CF¹³⁺ at a bond length of 0.14: a two-sided bound from Temple's inequality, with a James–Coolidge function

Electrons 1 and 2 move around two fixed nuclei on the z axis: A, of charge 9, at z = −0.07, and B, of charge 6, at z = 0.07. Electron 1's distances from them are a₁ and b₁, electron 2's are a₂ and b₂, u is the distance between the electrons, and ∇ acts on the coordinates of both. E is the ground-state energy. In atomic units, without the constant Coulomb energy between A and B,
  H = −∇²/2 + V, with V = −9/a₁ − 9/a₂ − 6/b₁ − 6/b₂ + 1/u.
The task is to bound E from both sides, without a basis set. Proved bounds are rounded outwards at each step, starting from unrounded values, and the window comes from the printed bounds.

Use the prolate spheroidal coordinates λ₁ = (a₁ + b₁)/0.14 and μ₁ = (a₁ − b₁)/0.14, let p₁ = λ₁² − μ₁², and likewise for electron 2, so that V = 1/u − 1500λ₁/(7p₁) − 1500λ₂/(7p₂) + 300μ₁/(7p₁) + 300μ₂/(7p₂). The ground state is unique and positive, so it is a function of λ₁, μ₁, λ₂, μ₂ and u that is symmetric in 1 and 2. With Δ = ∇²,
  |∇λ₁|² = 10000(λ₁² − 1)/(49p₁), |∇μ₁|² = 10000(1 − μ₁²)/(49p₁), |∇u|² = 2, Δλ₁ = 20000λ₁/(49p₁), Δμ₁ = −20000μ₁/(49p₁), Δu = 4/u,
  ∇λ₁·∇u = (λ₁(p₁ − λ₂² − μ₂² + 10000u²/49) + 2λ₂μ₁μ₂)/(2up₁),
  ∇μ₁·∇u = −(μ₁(−p₁ − λ₂² − μ₂² + 10000u²/49) + 2λ₁λ₂μ₂)/(2up₁),
and likewise with 1 and 2 exchanged. The other products of gradients are 0.

Let E₁ be the next level among states of this form. On these states (H − E)(H − E₁) ≥ 0, as no level lies between. For a trial state with mean ⟨H⟩ < E₁ and variance σ² = ⟨H²⟩ − ⟨H⟩², that gives
  ⟨H⟩ − σ²/(E₁ − ⟨H⟩) ≤ E ≤ ⟨H⟩ (Temple's inequality).
E₁ may be replaced by a proved lower bound that is still above ⟨H⟩, but not by a variational estimate, which is too high. So first bound E₁ from below.

Leaving out the repulsion can only lower each level, and leaves sums of two orbital energies. The two orbitals have opposite angular momenta about the axis, and a larger angular momentum costs more. The lowest such state of this form is 1σ², and every other is at least as high as 1σ2σ or 1π².

To bound the orbital energies from below, let T = (k² − ∇²)/2 for one electron, and let −U be its attraction to the nuclei. By the Birman–Schwinger principle, it has as many levels below −k²/2 as kT⁻¹U has eigenvalues above k. For one nucleus of charge Z, that operator's eigenvalues are Z/n, and its eigenfunctions are the Sturmians of shell n, which are hydrogen-like orbitals that all have the exponent k. Keep the shells n ≤ N on each nucleus, and raise its other eigenvalues to Z/(N + 1). The result is the constant 15/(N + 1) plus an operator of finite rank, whose eigenvalues come from the Sturmians' overlaps, such as (1 + kR) exp(−kR) for two 1s Sturmians a distance R apart. Solving for k, separately for each parity in x and y, gives these lower bounds:
  orbital | N = 1 | N = 2 | N = 3
  1σ | −85.55 | −82.95 | −82.31
  2σ | −38.12 | −33.08 | −32.30
  1π | −28.14 | −26.83 | −26.67
Those for N = 3 were verified in interval arithmetic. They give −114.61 for 1σ2σ and −53.34 for 1π², which proves E₁ ≥ −114.61.

Now take ψ = P exp(−S), with P a polynomial and S = α(λ₁ + λ₂) + β(μ₁ + μ₂). Then
  Hψ = (WP + ∇S·∇P − ΔP/2) exp(−S), with W = V + ΔS/2 − |∇S|²/2.
If every term of P has a factor 1 + u/2 or u², the pole 1/u cancels. The variance is the mean square of Hψ/ψ − ⟨H⟩, the deviation of the local energy. The tables of regions show where that is large, but do not steer the search. Each round screens the unused terms in a fixed list of 46, with rough integrals and exponents. It shortlists the three that look best and, at random, up to three that look poorer, optimizes these more accurately, and keeps whichever gives the least σ². From round 4 on, it also keeps the runner-up, not counting near-ties, if that cuts σ² by a further 12% or so. For each state that is kept, P is optimized again after S is rounded. These rounds are only computed, and the last state is then treated rigorously.

Start with S = 0.85(λ₁ + λ₂) + 0.3(μ₁ + μ₂) and P = 1 + u/2.
Then ⟨H⟩ ≈ −156.1 and σ² ≈ 360. Temple's correction is about 360/41 ≈ 8.8.

Round 1. Of five regions, which may overlap, these have the largest shares of the variance:
  region | probability | share of σ² | mean deviation there
  u < 0.1 | 13% | 24% | 2
  an electron within 0.03 of a nucleus | 5% | 54% | −32
  μ₁μ₂ < −0.4 | 9% | 25% | −18
With the parameters that minimize σ² for each shortlisted term:
  term | its coefficient | ⟨H⟩ | σ²
  (1 + u/2)(λ₁μ₁² + λ₂μ₂²) | 0.11 | −156.51 | 80.8
  (1 + u/2)(λ₁μ₂² + λ₂μ₁²) | 0.045 | −156.67 | 86.4
  u⁴(μ₁ + μ₂) | no gain (meaning under about 1%)
  u³ | no gain
  (1 + u/2)(λ₁μ₁μ₂ + λ₂μ₁μ₂) | no gain
  (1 + u/2)(μ₁² + μ₂²) | 0.13 | −156.76 | 14.6
Keep (1 + u/2)(μ₁² + μ₂²). Rounded, S = 0.83(λ₁ + λ₂) + 0.22(μ₁ + μ₂) and P = (1 + u/2)(1 + 0.13(μ₁² + μ₂²)).
Then ⟨H⟩ ≈ −156.75 and σ² ≈ 15. Temple's correction is about 15/42 ≈ 0.36.

Round 2. Of five regions, which may overlap, these have the largest shares of the variance:
  region | probability | share of σ² | mean deviation there
  u < 0.1 | 12% | 28% | −4
  an electron over 0.2 from both nuclei | 26% | 30% | 2.4
  μ₁μ₂ > 0.4 | 12% | 21% | −3
With the parameters that minimize σ² for each shortlisted term:
  term | its coefficient | ⟨H⟩ | σ²
  (1 + u/2)(λ₁²μ₁ + λ₂²μ₂) | no gain
  u²(λ₁ + λ₂) | −0.094 | −156.81 | 9.76
  u² | −0.79 | −156.81 | 7.64
  u³ | −1.3 | −156.80 | 10.6
Keep u². Rounded, S = 0.82(λ₁ + λ₂) + 0.22(μ₁ + μ₂) and P = (1 + u/2)(1 + 0.133(μ₁² + μ₂²)) − 0.8u².
Then ⟨H⟩ ≈ −156.81 and σ² ≈ 7.8. Temple's correction is about 7.8/42 ≈ 0.19.

Round 3. Of five regions, which may overlap, these have the largest shares of the variance:
  region | probability | share of σ² | mean deviation there
  u < 0.1 | 12% | 25% | −1.4
  an electron within 0.03 of a nucleus | 6% | 26% | 1
  an electron over 0.2 from both nuclei | 25% | 27% | 1.3
With the parameters that minimize σ² for each shortlisted term:
  term | its coefficient | ⟨H⟩ | σ²
  (1 + u/2)(λ₁² + λ₂²) | −0.0032 | −156.82 | 6.54
  u²(μ₁³ + μ₂³) | 0.12 | −156.81 | 6.78
  u²(λ₁λ₂μ₁ + λ₁λ₂μ₂) | no gain
  (1 + u/2)(λ₁μ₁² + λ₂μ₂²) | no gain
  (1 + u/2)(μ₁³ + μ₂³) | 0.010 | −156.81 | 5.93
Keep (1 + u/2)(μ₁³ + μ₂³). Rounded, S = 0.82(λ₁ + λ₂) + 0.236(μ₁ + μ₂) and P = (1 + u/2)(1 + 0.134(μ₁² + μ₂²) + 0.01(μ₁³ + μ₂³)) − 0.8u².
Then ⟨H⟩ ≈ −156.81 and σ² ≈ 5.9. Temple's correction is about 5.9/42 ≈ 0.14.

Round 4. Of five regions, which may overlap, these have the largest shares of the variance:
  region | probability | share of σ² | mean deviation there
  an electron within 0.03 of a nucleus | 6% | 29% | 1
  an electron over 0.2 from both nuclei | 25% | 31% | 1.3
  μ₁μ₂ > 0.4 | 12% | 26% | 0.2
With the parameters that minimize σ² for each shortlisted term:
  term | its coefficient | ⟨H⟩ | σ²
  μ₁μ₂u² | −0.20 | −156.81 | 5.57
  u²(λ₁² + λ₂²) | no gain
  (1 + u/2)(λ₁²μ₂ + λ₂²μ₁) | no gain
  (1 + u/2)(λ₁³ + λ₂³) | −0.00032 | −156.82 | 5.31
  (1 + u/2)(λ₁² + λ₂²) | −0.0033 | −156.82 | 4.78
Keep (1 + u/2)(λ₁² + λ₂²). Rounded, S = 0.811(λ₁ + λ₂) + 0.236(μ₁ + μ₂) and P = (1 + u/2)(1 + 0.13(μ₁² + μ₂²) + 0.01(μ₁³ + μ₂³) − 0.003(λ₁² + λ₂²)) − 0.6u².
Then ⟨H⟩ ≈ −156.82 and σ² ≈ 5.0. Temple's correction is about 5.0/42 ≈ 0.12.

Round 5. Of five regions, which may overlap, these have the largest shares of the variance:
  region | probability | share of σ² | mean deviation there
  u < 0.1 | 12% | 30% | −1.7
  an electron within 0.03 of a nucleus | 6% | 35% | within ±0.5
  μ₁μ₂ > 0.4 | 12% | 31% | −0.3
With the parameters that minimize σ² for each shortlisted term:
  term | its coefficient | ⟨H⟩ | σ²
  (1 + u/2)(λ₁³ + λ₂³) | 0.00065 | −156.83 | 4.40
  (1 + u/2)(μ₁ + μ₂) | 0.021 | −156.82 | 4.69
  u³ | 0.96 | −156.83 | 4.11
  u²(μ₁³ + μ₂³) | 0.043 | −156.82 | 4.70
Two more, within 2% of the best, are left out of the table.
Keep u³. Rounded, S = 0.808(λ₁ + λ₂) + 0.236(μ₁ + μ₂) and P = (1 + u/2)(1 + 0.13(μ₁² + μ₂²) + 0.01(μ₁³ + μ₂³) − 0.004(λ₁² + λ₂²)) − u² + u³.
Then ⟨H⟩ ≈ −156.83 and σ² ≈ 4.1. Temple's correction is about 4.1/42 ≈ 0.098.

Round 6. With the parameters that minimize σ² for each shortlisted term:
  term | its coefficient | ⟨H⟩ | σ²
  u²(λ₁μ₂² + λ₂μ₁²) | −0.034 | −156.83 | 3.19
  (1 + u/2)(λ₁ + λ₂) | 0.076 | −156.83 | 2.69
  u³(μ₁²μ₂ + μ₁μ₂²) | no gain
  u²(μ₁² + μ₂²) | −0.17 | −156.83 | 3.22
  (1 + u/2)(λ₁λ₂μ₁ + λ₁λ₂μ₂) | no gain
  u²(λ₁μ₁μ₂ + λ₂μ₁μ₂) | no gain
Keep (1 + u/2)(λ₁ + λ₂). Rounded, S = 0.857(λ₁ + λ₂) + 0.235(μ₁ + μ₂) and P = (1 + u/2)(1 + 0.16(μ₁² + μ₂²) + 0.01(μ₁³ + μ₂³) − 0.008(λ₁² + λ₂²) + 0.075(λ₁ + λ₂)) − 1.3u² + 1.3u³.
Then ⟨H⟩ ≈ −156.83 and σ² ≈ 2.8. Temple's correction is about 2.8/42 ≈ 0.067.

Round 7. Of five regions, which may overlap, these have the largest shares of the variance:
  region | probability | share of σ² | mean deviation there
  an electron within 0.03 of a nucleus | 6% | 32% | −0.2
  an electron over 0.2 from both nuclei | 24% | 24% | −0.1
  μ₁μ₂ > 0.4 | 12% | 28% | −0.2
With the parameters that minimize σ² for each shortlisted term:
  term | its coefficient | ⟨H⟩ | σ²
  μ₁μ₂u² | −0.20 | −156.83 | 2.50
  u²(λ₁μ₁ + λ₂μ₂) | no gain
  u²(λ₁μ₁μ₂ + λ₂μ₁μ₂) | −0.019 | −156.83 | 2.64
  (1 + u/2)(λ₁³ + λ₂³) | 0.0013 | −156.83 | 2.10
  (1 + u/2)(λ₁²μ₁ + λ₂²μ₂) | 0.00061 | −156.83 | 2.66
  (1 + u/2)(λ₁²λ₂ + λ₁λ₂²) | −0.00033 | −156.83 | 2.52
Keep (1 + u/2)(λ₁³ + λ₂³). Rounded, S = 0.851(λ₁ + λ₂) + 0.235(μ₁ + μ₂) and P = (1 + u/2)(1 + 0.16(μ₁² + μ₂²) + 0.011(μ₁³ + μ₂³) − 0.018(λ₁² + λ₂²) + 0.086(λ₁ + λ₂) + 0.0013(λ₁³ + λ₂³)) − 1.2u² + u³.
Then ⟨H⟩ ≈ −156.83 and σ² ≈ 2.1. Temple's correction is about 2.1/42 ≈ 0.050.

Round 8. With the parameters that minimize σ² for each shortlisted term:
  term | its coefficient | ⟨H⟩ | σ²
  u³(μ₁²μ₂ + μ₁μ₂²) | no gain
  u²(μ₁²μ₂ + μ₁μ₂²) | no gain
  u²(λ₁² + λ₂²) | −0.018 | −156.83 | 1.90
Two more, within 2% of the best, are left out of the table.
Keep u²(λ₁² + λ₂²). Rounded, S = 0.852(λ₁ + λ₂) + 0.235(μ₁ + μ₂) and P = (1 + u/2)(1 + 0.163(μ₁² + μ₂²) + 0.01(μ₁³ + μ₂³) − 0.02(λ₁² + λ₂²) + 0.092(λ₁ + λ₂) + 0.0019(λ₁³ + λ₂³)) − 1.4u² + 2.2u³ − 0.018u²(λ₁² + λ₂²).
Then ⟨H⟩ ≈ −156.83 and σ² ≈ 2.0. Temple's correction is about 2.0/42 ≈ 0.048.

Round 9. Of five regions, which may overlap, these have the largest shares of the variance:
  region | probability | share of σ² | mean deviation there
  u < 0.1 | 13% | 29% | within ±0.05
  an electron within 0.03 of a nucleus | 6% | 36% | 0.2
  μ₁μ₂ > 0.4 | 12% | 30% | 0.1
With the parameters that minimize σ² for each shortlisted term:
  term | its coefficient | ⟨H⟩ | σ²
  (1 + u/2)(λ₁μ₁ + λ₂μ₂) | 0.0032 | −156.83 | 1.84
  (1 + u/2)(μ₁²μ₂ + μ₁μ₂²) | −0.0028 | −156.83 | 1.85
  (1 + u/2)(λ₁μ₁² + λ₂μ₂²) | no gain
  μ₁μ₂u² | −0.15 | −156.83 | 1.80
  u²(λ₁λ₂μ₁ + λ₁λ₂μ₂) | no gain
Keep μ₁μ₂u². Rounded, S = 0.855(λ₁ + λ₂) + 0.236(μ₁ + μ₂) and P = (1 + u/2)(1 + 0.164(μ₁² + μ₂²) + 0.012(μ₁³ + μ₂³) − 0.02(λ₁² + λ₂²) + 0.096(λ₁ + λ₂) + 0.0018(λ₁³ + λ₂³)) − 1.3u² + 1.8u³ − 0.014u²(λ₁² + λ₂²) − 0.2μ₁μ₂u².
Then ⟨H⟩ ≈ −156.83 and σ² ≈ 1.8. Temple's correction is about 1.8/42 ≈ 0.043.

Round 10. With the parameters that minimize σ² for each shortlisted term:
  term | its coefficient | ⟨H⟩ | σ²
  u²(λ₁²μ₁ + λ₂²μ₂) | no gain
  u²(λ₁μ₁μ₂ + λ₂μ₁μ₂) | 0.062 | −156.83 | 1.71
Two more, within 2% of the best, are left out of the table.
Keep u²(λ₁μ₁μ₂ + λ₂μ₁μ₂). Rounded, S = 0.854(λ₁ + λ₂) + 0.236(μ₁ + μ₂) and P = (1 + u/2)(1 + 0.163(μ₁² + μ₂²) + 0.012(μ₁³ + μ₂³) − 0.019(λ₁² + λ₂²) + 0.093(λ₁ + λ₂) + 0.0017(λ₁³ + λ₂³)) − 1.4u² + 2u³ − 0.013u²(λ₁² + λ₂²) − 0.5μ₁μ₂u² + 0.06u²(λ₁μ₁μ₂ + λ₂μ₁μ₂).
Then ⟨H⟩ ≈ −156.83 and σ² ≈ 1.8. Temple's correction is about 1.8/42 ≈ 0.043.

Round 11. Of five regions, which may overlap, these have the largest shares of the variance:
  region | probability | share of σ² | mean deviation there
  u < 0.1 | 13% | 31% | within ±0.05
  an electron within 0.03 of a nucleus | 6% | 38% | 0.2
  μ₁μ₂ > 0.4 | 12% | 38% | −0.2
With the parameters that minimize σ² for each shortlisted term:
  term | its coefficient | ⟨H⟩ | σ²
  (1 + u/2)(λ₁μ₁ + λ₂μ₂) | 0.0036 | −156.83 | 1.65
  (1 + u/2)(λ₁²μ₂ + λ₂²μ₁) | −0.00022 | −156.83 | 1.69
  (1 + u/2)(μ₁ + μ₂) | 0.019 | −156.83 | 1.67
  (1 + u/2)(λ₁μ₂² + λ₂μ₁²) | 0.0041 | −156.83 | 1.62
  u⁴(μ₁ + μ₂) | no gain
One more, within 2% of the best, is left out of the table.
Keep (1 + u/2)(λ₁μ₂² + λ₂μ₁²). Rounded, S = 0.872(λ₁ + λ₂) + 0.236(μ₁ + μ₂) and P = (1 + u/2)(1 + 0.166(μ₁² + μ₂²) + 0.013(μ₁³ + μ₂³) − 0.02(λ₁² + λ₂²) + 0.124(λ₁ + λ₂) + 0.0018(λ₁³ + λ₂³) + 0.004(λ₁μ₂² + λ₂μ₁²)) − 1.5u² + 2u³ − 0.013u²(λ₁² + λ₂²) − 0.5μ₁μ₂u² + 0.07u²(λ₁μ₁μ₂ + λ₂μ₁μ₂).
Then ⟨H⟩ ≈ −156.83 and σ² ≈ 1.6. Temple's correction is about 1.6/42 ≈ 0.038.

Round 12. With the parameters that minimize σ² for each shortlisted term:
  term | its coefficient | ⟨H⟩ | σ²
  u²(λ₁λ₂μ₁ + λ₁λ₂μ₂) | no gain
  u²(λ₁ + λ₂) | 0.19 | −156.83 | 1.49
  u²(λ₁μ₂² + λ₂μ₁²) | −0.023 | −156.83 | 1.55
  u²(λ₁²μ₂ + λ₂²μ₁) | no gain
  (1 + u/2)(λ₁μ₁μ₂ + λ₂μ₁μ₂) | 0.0016 | −156.83 | 1.60
One more, within 2% of the best, is left out of the table.
Keep u²(λ₁ + λ₂). Rounded, S = 0.886(λ₁ + λ₂) + 0.236(μ₁ + μ₂) and P = (1 + u/2)(1 + 0.17(μ₁² + μ₂²) + 0.013(μ₁³ + μ₂³) − 0.023(λ₁² + λ₂²) + 0.15(λ₁ + λ₂) + 0.0023(λ₁³ + λ₂³) + 0.007(λ₁μ₂² + λ₂μ₁²)) − 2u² + 1.4u³ − 0.035u²(λ₁² + λ₂²) − 0.7μ₁μ₂u² + 0.08u²(λ₁μ₁μ₂ + λ₂μ₁μ₂) + 0.19u²(λ₁ + λ₂).
Then ⟨H⟩ ≈ −156.83 and σ² ≈ 1.5. Temple's correction is about 1.5/42 ≈ 0.036.
One more round still finds a gain, but only 12 rounds were planned, so stop here.

For the last state kept, Neumann's expansion of 1/u reduces the integrals to one dimension, where they were enclosed in interval arithmetic. One term of (Hψ)² has a factor 1/u², which that expansion can't treat. It is the square of a vector's component along the line between the electrons, and where they are close it was bounded by the whole vector's square, which adds a little to the variance. The result is ⟨H⟩ ≈ −156.83363 and σ² ≤ 1.54. Temple's correction is at most 1.54/42.2 ≤ 0.0365, which proves −156.8702 ≤ E ≤ −156.8336, a window of 0.037.